O(3) quantum rotors on the square lattice with diagonals

Each site of the infinite square lattice with diagonals (both diagonals of every square are bonds) has a unit vector n with 3 components, whose squared angular momentum L² has levels l(l + 1). A site has 4 side bonds and 4 diagonal bonds.
H = ½ Σ L_i² − Σ_side n_i·n_j − ½ Σ_diagonal n_i·n_j.
Bound the ground-state energy per site, e.

Bounds are rounded outwards (lower ones down, upper ones up). Gaps come from the printed bounds.

Write the coupling as −3n·γn, where the matrix γ has 1/6 on side bonds and 1/12 on diagonal bonds. Then −1 ≤ γ ≤ 1, and dropping L² gives e ≥ −3. Next give each bond the share |γ_ij| of its ends' kinetic energy. Its ground state is rotation invariant, and there it is |γ_ij| times the pendulum L² − 6 cos θ, with cos θ = n_i·n_j, which is tridiagonal on the zonal harmonics C_l, since cos θ C_l = ((l + 1)C_(l+1) + l C_(l−1))/(2l + 1). Its off-diagonal entries are negative, so putting any positive numbers in place of the C_l bounds it by the least ratio of a row's value to its C_l. Successive ratios C_l/C_(l−1) = 0.51, 0.285, 0.177, 0.136, 1, 1, … give at least −3.062. The shares add up to ½ per site, so e ≥ −1.531.

Completing a square gives L_i² ≥ div F_i − F_i² for any tangent field F_i. For a matrix B = b(γ), let F_i be the part of (Bn)_i tangent to the sphere, and s = n_i·(Bn)_i. Then L_i² ≥ 2(B_ii − s) + s² − (Bn)_i², and s² − 2s ≥ −1. What is left of H is a quadratic form in unit vectors, which its extreme eigenvalue bounds, so
e ≥ tr b − 1/2 − ½ max(b² + 6γ),
with the trace taken per site and the maximum over −1 ≤ γ ≤ 1. Closed walks, with steps u = 1/6 and v = 1/12, give tr γ² = 4u² + 4v² = 5/36, tr γ³ = 24u²v = 1/18, tr γ⁴ = 36u⁴ + 144u²v² + 36v⁴ = 11/192, tr γ⁵ = 480u⁴v + 720u²v³ = 55/1296 and tr γ⁶ = 400u⁶ + 4440u⁴v² + 3600u²v⁴ + 400v⁶ ≈ 0.0373, while tr γ = 0.
b = 2.04 − 1.47γ has tr b = 2.04 and b² + 6γ = 4.1616 + 0.0024γ + 2.1609γ² ≤ 6.325, so e ≥ −1.623.
b = 2.44 − 1.4γ − 0.88γ² has tr b ≈ 2.31778 and b² + 6γ = 5.9536 − 0.832γ − 2.3344γ² + 2.464γ³ + 0.7744γ⁴ ≤ 6.026, so e ≥ −1.196.
b = 2.45 − 1.27γ − 0.66γ² − 0.4γ³ has tr b ≈ 2.33611 and b² + 6γ = 6.0025 − 0.223γ − 1.6211γ² − 0.2836γ³ + 1.4516γ⁴ + 0.528γ⁵ + 0.16γ⁶ ≤ 6.015, so e ≥ −1.172.
The spherical model's b = √(6 − 6γ) has tr b ≥ 2.3816 by Gauss quadrature, so e ≥ −1.119, which is the spin-wave energy less 1/2.

From above, independent rotors with |ψ|² = exp(κ cos θ) have ⟨cos θ⟩ = m(κ) = coth κ − 1/κ and energy ¼κm − 3m². At κ = 4.3, m = 0.7678 and e ≤ −0.943. If |ψ|² is the distribution of the directions of correlated Gaussian vectors, the bound is only −0.639.

The table collects the lower bounds, by the degree of b. Gaps to −0.943 are relative to the best trial state's |e|, 0.943.
method | e ≥ | gap | seconds
single bonds | −1.531 | 62% | –
degree 1 | −1.623 | 72% | 0.005
degree 2 | −1.196 | 27% | 0.007
degree 3 | −1.172 | 24% | 0.009
degree 5 | −1.133 | 20% | 0.02
degree 8 | −1.123 | 19% | 0.08
square root | −1.119 | 19% | 0.1
So −1.119 ≤ e ≤ −0.943. Second-order perturbation theory gives −(2 × 1 + 2 × 1/4)/6 ≈ −0.417, above a trial state. Spin waves give −3 + 2.382 ≈ −0.62, above a trial state.

With N components, the coupling scaled as N(N − 1), and the better lower bound's gap relative to the size of the upper bound:
N | factor | e ≥ (bonds) | e ≥ (square root) | e ≤ | state | gap
2 | 1/3 | −0.536 | −0.438 | −0.352 | product | 24%
5 | 10/3 | −4.93 | −3.31 | −2.86 | product | 16%
9 | 12 | −17.32 | −11.00 | −9.69 | product | 14%
16 | 40 | −57.01 | −35.16 | −31.87 | Gaussian | 10%
32 | 496/3 | −233.68 | −141.46 | −134.74 | Gaussian | 5.0%